Quantum Max Cut on a graph with 7 vertices and 14 edges

On 7 qubits, hᵢⱼ = (1 − SWAPᵢⱼ)/2 projects on a singlet. Bound the top eigenvalue λ of Σ hᵢⱼ over the 14 edges 1–2, 1–3, 1–4, 2–3, 2–6, 2–7, 3–4, 3–6, 3–7, 4–5, 4–7, 5–6, 5–7, 6–7.

Bounds are rounded outwards (lower ones down, upper ones up). Percentages come from the printed bounds, and the share of λ that the matching achieves is rounded down.

Any state's score bounds λ from below. A maximum cut, {1,4,6,7} | {2,3,5}, misses 1–4, 2–3, 4–7, 6–7, and scores 10/2 as a product state. Singlets on the matching 2–7, 3–6, 4–5 leave 1/4 on the other edges, and score 3 + 11/4 = 5.75.

From above, a star of d edges has Σh ≤ (d+1)/2, so the positive parts of 2⟨h⟩ − 1 form a fractional matching. Its dual, yᵢ + yⱼ ≥ 1 with y = 1/2 on every vertex, gives λ ≤ (14 + 3.5)/2 = 8.75.

Squares of Hermitian operators are nonnegative, and expand by h² = h and {hᵢⱼ, hᵢₖ} = (hᵢⱼ + hᵢₖ − hⱼₖ)/2. Images are under (1 5)(2 6)(3 7).
  (5 − 3(h₁₂ + h₁₄) − 2h₁₃)² = 25 − 13.5(h₁₂ + h₁₄) − 10h₁₃ − 3(h₂₃ + h₃₄) − 4.5h₂₄, weight 6, 2 images
  (9 − 5(h₁₂ + h₂₇) − 4h₂₃ − 3h₂₆)² = 81 − 35(h₁₂ + h₂₇) − 30h₂₃ − 24h₂₆ − 10(h₁₃ + h₃₇) − 7.5(h₁₆ + h₆₇) − 12.5h₁₇ − 6h₃₆, weight 5, 2 images
  (7 − 3(h₁₃ + h₂₃ + h₃₆) − 2h₃₄ − 4h₃₇)² = 49 − 15(h₁₃ + h₂₃ + h₃₆) − 11h₃₄ − 18h₃₇ − 4.5(h₁₂ + h₁₆ + h₂₆) − 3(h₁₄ + h₂₄ + h₄₆) − 6(h₁₇ + h₂₇ + h₆₇) − 4h₄₇, weight 3, 2 images
  (2 − (h₁₄ + h₃₄ + h₄₅ + h₄₇))² = 4 − 1.5(h₁₄ + h₃₄ + h₄₅ + h₄₇) − 0.5(h₁₃ + h₁₅ + h₁₇ + h₃₅ + h₃₇ + h₅₇), weight 62
  (3 − 2(h₁₃ + h₁₄ + h₃₄))² = 9 − 6(h₁₃ + h₁₄ + h₃₄), weight 14, 2 images
  (3 − 2(h₃₄ + h₃₇ + h₄₇))² = 9 − 6(h₃₄ + h₃₇ + h₄₇), weight 5
The weighted sum is ≥ 0, with constant 2×6×25 + 2×5×81 + 2×3×49 + 62×4 + 2×14×9 + 5×9 = 1949. Dropping non-edges, each coefficient of −h should reach 269:
  1–2, 5–6: 6×13.5 + 5×35 + 3×4.5 = 269.5
  1–3, 5–7: 6×10 + 5×10 + 3×15 + 62×0.5 + 14×6 = 270
  1–4, 4–5: 6×13.5 + 3×3 + 62×1.5 + 14×6 = 267, short by 2 each
  2–3, 6–7: 6×3 + 5×30 + 5×7.5 + 3×15 + 3×6 = 268.5, short by 0.5 each
  2–6: 2×5×24 + 2×3×4.5 = 267, short by 2
  2–7, 3–6: 5×35 + 5×6 + 3×6 + 3×15 = 268, short by 1 each
  3–4, 4–7: 6×3 + 3×11 + 3×4 + 62×1.5 + 14×6 + 5×6 = 270
  3–7: 2×5×10 + 2×3×18 + 62×0.5 + 5×6 = 269
Since h ≤ 1, λ ≤ (1949 + 9)/269 < 7.2789.

Diagonalization certifies 6.63772 ≤ λ ≤ 6.63773. Measured from the lower end, the stars are 32% off and these squares 9.7%. At level k of a hierarchy, a semidefinite program finds the best sum of squares of degree-k polynomials in Paulis or swaps:
  Pauli level 1 (12 moments): λ ≤ 8.7501, 32% off
  swap level 1 (69 moments): λ ≤ 6.9087, 4.1% off
  Pauli level 2 (69 moments): λ ≤ 6.8602, 3.4% off
  swap level 2 (125 moments, 0.7 s): λ ≤ 6.63773, <0.001% off

Uncertified ⟨h⟩ at swap level 1 (in brackets, the top eigenstate), for one edge of each symmetry class: 0.74 (0.70) on 1–2, 0.40 (0.21) on 1–3, 0.54 (0.58) on 1–4, 0.20 (0.23) on 2–3, 0.35 (0.38) on 2–6, 0.69 (0.76) on 2–7, 0.47 (0.56) on 3–4, 0.45 (0.20) on 3–7. The relaxation puts 7.799 on the 21 pairs within {1…7}, where a total spin ≥ 1/2 allows (7 − 1)(7 + 3)/8 = 7.5. That constraint alone gives 6.7094, closing 74% of the gap.

Total spin 7/2 scores 0. For each lower total spin S, the top eigenvalue, and its bound from swap level 1 with ⟨hS²⟩ = S(S+1)⟨h⟩ imposed:
  S = 5/2, irrep [6,1], dimension 7 − 1 = 6: x/2 ≈ 3.189, where x³ − 14x² + 61x − 79 = 0; bound 3.190
  S = 3/2, irrep [5,2], dimension 21 − 7 = 14: 5.368; bound 5.422
  S = 1/2, irrep [4,3], dimension 35 − 21 = 14: 6.638; bound 6.701
Only S = 1/2 has a bound reaching λ.

By the printed squares alone, the matching achieves 5.75/7.2789 ≥ 78.9% of λ.